A donor in a square quantum well in a strong magnetic field

A unit charge sits at the origin, and the electron is kept to −1 < z < 3 by hard walls, with no image forces. In effective atomic units the nonrelativistic electron has H = ½(p + A)² − 100 − 1/r, with A = 100(−y, x, 0), so B = 200, and the lowest Landau level is at 0. In the 3D continuum, enclose E, the second level with L_z = −2.

Bounds, including those on constants and percentages, are rounded outwards (lower ones down, upper ones up), as are the least and greatest depths. Gaps and percentages come from the printed numbers.

Binding is measured from the empty well's second level, (1/8)π² ≈ 1.2337006.

The Landau level n costs 200n. Let Vₙ(z) be the attraction's element between levels 0 and n. A unit charge at the origin has V₀ = 10·[(3 − 4ζ² + 4ζ⁴)g + 6ζ − 4ζ³]/8, with ζ = 10·|z| and g = √π exp(ζ²) erfc ζ. That peaks at (3/8)√(100π) ≤ 6.65, where (Vₙ/V₀)² = 1/12, 3/128 and 5/512 for n = 1, 2, 3, and falls as 1/|z| − 0.015/|z|³. On n ≥ 1, a computed matrix norm gives 1/r ≤ 0.53n√B, so the attraction and E use at most 0.53/√200 + 1.2338/200 ≤ 0.044 of those levels' cost. Completing the square on them puts E between the second levels of the 1D wells V₀ and
  W = V₀ + Y/0.956,  Y = Σ Vₙχₙ over all n ≥ 1.
Freezing z gives χₙ = Vₙ/(200n), and Schur's test allows the smoothed χₙ = (200n + ½p_z²)⁻¹Vₙ, taken on the whole line. The table's Y is summed from unrounded Vₙ.
z | axial attraction | V₀ | V₁ | V₂ | frozen Y | smoothed Y
0 | ∞ | 6.65 | 1.92 | 1.0 | 0.022 | 0.018
0.05 | 20.0 | 6.19 | 1.57 | 0.73 | 0.014 | 0.013
0.1 | 10.0 | 5.34 | 1.04 | 0.39 | 0.0059 | 0.0060
0.2 | 5.00 | 3.86 | 0.425 | 0.097 | 9.3e-4 | 0.0011
0.4 | 2.50 | 2.30 | 0.0985 | 0.0095 | 4.9e-5 | 5.6e-5
1 | 1.00 | 0.985 | 0.00817 | 1.6e-4 | 3.3e-7 | 3.4e-7

The nodes of u″ = −q²u, q² = 2(depth + ε), count the levels below ε. Take ε = −0.24 with the frozen W's greatest depth in each step, and ε = 0.08 with V₀'s least. Start from u(−1) = 0, and carry q and u′/u unrounded.
z | greatest | q | final u′/u | least | q | final u′/u
−1 to −0.5 | 1.9 | 1.82 | 1.41 | 0.985 | 1.46 | 1.63
−0.5 to −0.33 | 2.7 | 2.22 | 0.427 | 1.88 | 1.98 | 0.729
−0.33 to −0.22 | 3.64 | 2.61 | −0.326 | 2.69 | 2.35 | 0.0974
−0.22 to −0.13 | 4.85 | 3.04 | −1.21 | 3.62 | 2.72 | −0.577
−0.13 to −0.04 | 6.36 | 3.50 | −2.65 | 4.83 | 3.13 | −1.57
−0.04 to 0.1 | 6.68 | 3.59 | −7.79 | 5.33 | 3.29 | −4.19
0.1 to 0.5 | 5.36 | 3.20 | 2.59 (after a node) | 1.88 | 1.98 | 5.41 (after a node)
0.5 to 0.7 | 1.9 | 1.82 | 1.23 | 1.38 | 1.71 | 2.26
0.7 to 0.9 | 1.39 | 1.52 | 0.602 | 1.09 | 1.53 | 1.21
0.9 to 1 | 1.1 | 1.31 | 0.404 | 0.985 | 1.46 | 0.888
1 to 1.2 | 0.989 | 1.22 | 0.0911 | 0.824 | 1.34 | 0.438
1.2 to 1.5 | 0.827 | 1.08 | −0.267 | 0.66 | 1.22 | −0.0237
1.5 to 1.7 | 0.663 | 0.920 | −0.463 | 0.584 | 1.15 | −0.296
1.7 to 2.1 | 0.587 | 0.833 | −0.930 | 0.473 | 1.05 | −0.876
2.1 to 3 | 0.475 | 0.686 | −37.2 | 0.332 | 0.908 | 65.2 (after a node)
With 1 and 2 nodes, −0.24 ≤ E ≤ 0.08.

With fine steps, and χ₁ to χ_N smoothed and used in the trial f(z)(|0⟩ + Σχₙ|n⟩):
N | lower | upper | gap/binding | seconds
0 | −0.06217 | −0.06177 | 0.031% | 0.2
1 | −0.06215 | −0.06201 | 0.011% | 0.2
3 | −0.062141 | −0.062046 | 0.0073% | 0.2
10 | −0.062141 | −0.062049 | 0.0071% | 0.2
40 | −0.062141 | −0.062049 | 0.0071% | 0.2
Relative gaps use the electron's binding energy at the best upper bound, 1.2957496. The adiabatic approximation, which keeps V₀ alone, has its level between −0.061840 and −0.061772. So the fine steps account for a gap of at most 0.0053%, and that approximation misses between 0.016% and 0.029% of the binding.

The adiabatic state has ⟨V₀⟩ ≈ 1.01, ⟨z⟩ ≈ 1.3 and √⟨z²⟩ ≈ 1.51 (uncertified), and rms distance from the axis √(6/200) ≈ 0.173.

Varying the lower wall's z at fixed width:
lower wall's z | lower | upper
0 | 0.474173 | 0.474240
−0.5 | −0.001836 | −0.001755
−1 | −0.062141 | −0.062049
−1.5 | −0.03434 | −0.03422
−2 | −0.00714 | −0.00701